Weighted clusters for the spin-1 bilinear-biquadratic model on the kagome lattice, b = 1.5

Spins 1 sit on the infinite kagome lattice (3.6.3.6). Its 2D cell has three sites (A1 to A3), and A2(0,1) is A2 shifted by (0,1) cells. Each cell's six bonds are equivalent, with J = 1: A1–A2, A1–A2(0,1), A1–A3, A1–A3(−1,1), A2–A3, A2–A3(−1,0).
H = Σ J [Sᵢ·Sⱼ + b (Sᵢ·Sⱼ)²] counts each bond once, with b = 1.5 and ħ = 1. Bound the ground-state energy per site, e.

Bounds are rounded outwards (lower ones down, upper ones up). Unless stated otherwise, gaps and percentages come from the printed numbers.

Let c be the mean of ⟨S·S⟩ over the bonds and q that of ⟨(S·S)²⟩ over the bonds. Then e = 2c + 3q. One bond has S·S = −2, −1, 1 at total spin 0, 1, 2, with levels 4, 0.5, 2.5. Term by term, e ≥ 2 × 0.5 = 1.0000.

Any state bounds e from above. These repeat a unit along the given cell vectors, perhaps with commuting or disjoint gates on top, so that interval arithmetic can evaluate them on the infinite lattice.
optimized unit | repeated by | e ≤
three unentangled spins | (1,0) (0,1) | 3 + 10⁻⁶
one 9-site cluster | (1,1) (1,−2) | 2.4344
two 9-site clusters joined by six 3-site gates | (3,−3) (1,1) | 2.4142

For Anderson's cluster bound, spread one cell's total couplings, 6 for c and 9 for q, over the matching terms in a cluster, to make an operator W. Averaged over its symmetry copies, ⟨W⟩ = 3e in the ground state, so e ≥ λ/3 for its lowest eigenvalue λ. The weights can be tuned, and other terms added with weights that cancel over equivalent places, since neither changes that average. These are six of 33 clusters tried with tuned weights, each the best trade-off of bound and simplicity in its size range, except III, picked as a weaker contrast:
I, A1 with three of its four neighbours: A1, A2, A3, A2(0,1)
II, A1 with its four neighbours: A1, A2, A3, A2(0,1), A3(−1,1)
III, a hexagon: A1, A3, A2(1,0), A1(1,0), A3(0,1), A2(0,1)
IV, a triangle with four of its six neighbours: A1, A2, A3, A1(1,−1), A3(−1,1), A2(1,0), A2(0,1)
V, A1 with its four neighbours and three further sites: A1, A2, A3, A2(0,1), A3(−1,1), A2(−1,1), A1(−1,1), A3(−1,0)
VI, A1 with its four neighbours and four further sites: A1, A2, A3, A2(0,1), A3(−1,1), A2(−1,1), A1(−1,1), A3(−1,0), A1(0,−1)

The table has certified lower bounds on e, with the number of free weights in brackets. The gap is from a row's best bound to the best trial state's energy, relative to 1.5858, that state's depth below the infinite-temperature energy 4.
cluster | sites | bonds | equal weights | tuned weights | added pair terms | added four-site terms | gap | seconds
I | 4 | 4 | 1.5422 | 1.7720 (6) | none free | none free | 40% | 0.1
II | 5 | 6 | 1.7294 | 2.0682 (2) | none free | none free | 22% | 0.3
III | 6 | 6 | 1.4983 | none free | none free | none free | 58% | 0.1
IV | 7 | 9 | 1.7865 | 2.1045 (8) | 2.1077 (12) | 2.1094 (21) | 19% | 0.7
V | 8 | 10 | 1.8689 | 2.1084 (18) | 2.1163 (44) | 2.1207 (160) | 19% | 46
VI | 9 | 12 | 1.8340 | 2.1220 (10) | 2.1445 (26) | not run | 17% | 6
On VI, tuned weights close 50% of the gap from 1.8340 and added pair terms 3.9%. The 5 sites of II beat the 6 of III by 0.5699.

Number the sites of VI from 1 to 9. Each row's terms share its weight evenly.
for | terms | equal weight | mean in a ground state of that W | tuned weight
c | 1–2, 1–5 | 1 | −0.241 | 2.33
c | 1–3, 1–4 | 1 | −0.829 | 0.76
c | 2–3, 4–5 | 1 | −0.393 | 0.82
c | 2–8, 5–6 | 1 | −0.780 | 1.1
c | 2–9, 5–7 | 1 | −0.780 | 1.1
c | 6–7, 8–9 | 1 | −1.000 | −0.11
q | 1–2, 1–5 | 1.5 | 1.168 | 3.19
q | 1–3, 1–4 | 1.5 | 1.017 | 1.61
q | 2–3, 4–5 | 1.5 | 1.109 | 1.51
q | 2–8, 5–6 | 1.5 | 1.028 | 1.38
q | 2–9, 5–7 | 1.5 | 1.028 | 1.38
q | 6–7, 8–9 | 1.5 | 1.000 | −0.07
Equal weights let c be −1.000 on 6–7 but −0.241 on the equivalent 1–2. Tuning gives these two terms the weights −0.055 and 1.2, and both means become −0.543 in a mixture of the tuned W's lowest states. For total Sᶻ = 0, 1, 2, 3, 4, W's lowest levels are 6.3658, 6.3672, 6.3672, 6.3672, 6.6184, and no other sector goes below the least of them. With these rounded weights, interval Cholesky factorization proves W ≥ 6.3657, so e ≥ 2.1219. The table's 2.1220 comes from a separate certificate, with the weights tuned to seven decimals.

That optimum still tells apart operators that the lattice makes equivalent. Added terms equalize the sets (a), (b) and (c) in turn, each the best of up to four tried, using ten of the 16 further free weights.
set | added terms | mean just before its turn | weight
(a) | S·S on 1–6, 1–8 | 0.051 | 0.011
(a) | S·S on 2–5 | −0.022 | 0.109
(a) | S·S on 3–4 | −0.289 | −0.13
(a) | S·S on 3–9, 4–7 | −0.037 | −0.01
(a) | S·S on 6–8 | 0.127 | 0.02
(b) | (S·S)² on 1–6, 1–8 | 1.433 | 0.02
(b) | (S·S)² on 2–5 | 1.311 | 0.115
(b) | (S·S)² on 3–4 | 1.206 | −0.167
(b) | (S·S)² on 3–9, 4–7 | 1.429 | 0.03
(b) | (S·S)² on 6–8 | 1.278 | 0.002
(c) | S·S on 2–7, 5–9 | −0.025 | 0.056
(c) | S·S on 3–6, 4–8 | −0.170 | −0.063
(c) | S·S on 6–9, 7–8 | −0.035 | 0.007
The twelve earlier weights are now 2.154, 1.027, 0.852, 1.047, 0.966, −0.046, 3.096, 1.618, 1.454, 1.375, 1.432, 0.025. With this rounding, W ≥ 6.4146, so e ≥ 2.1382, a gain of 0.0163. With unrounded weights, the three steps bring 59%, 32% and 9% of the gain. The table's 2.1445 comes from a separate certificate, with all 26 free weights tuned to seven decimals.

The best lower bound is the table's entry for VI with added pair terms, whose certificate isn't printed. So 2.1445 ≤ e ≤ 2.4142, which is 0.5858 to 0.8555 below the unentangled state's 3. Diagonalizing 12 sites with periods (2,−2) (1,1) gives an uncertified 2.1796.
uncertified mean | optimum of cluster VI | best trial state | difference × coefficient in e
c | −0.5345 | −0.4313 | 0.2064
q | 1.0712 | 1.0922 | 0.0630
The last column adds up to 0.2694, which differs from cluster VI's gap of 0.2697 owing to rounding.

Retuning cluster V, without added terms, at other values of b gives these bounds, beside its uncertified means:
b | e ≥ | c | q
0 | −1.5235 | −0.76 | 1.49
0.5 | −0.1651 | −0.71 | 1.25
1 | 1.0154 | −0.62 | 1.13
2 | 3.1599 | −0.50 | 1.04
2.5 | 4.1916 | −0.47 | 1.03
3.5 | 6.2284 | −0.43 | 1.01
Used as a trial state at another b, the original ground state has energy e + (2q)(b − 1.5), which can't be below that row's bound. Since e ≤ 2.4142, b = 0.5 gives q ≤ (−0.1651 − 2.4142)/(−2) ≤ 1.290.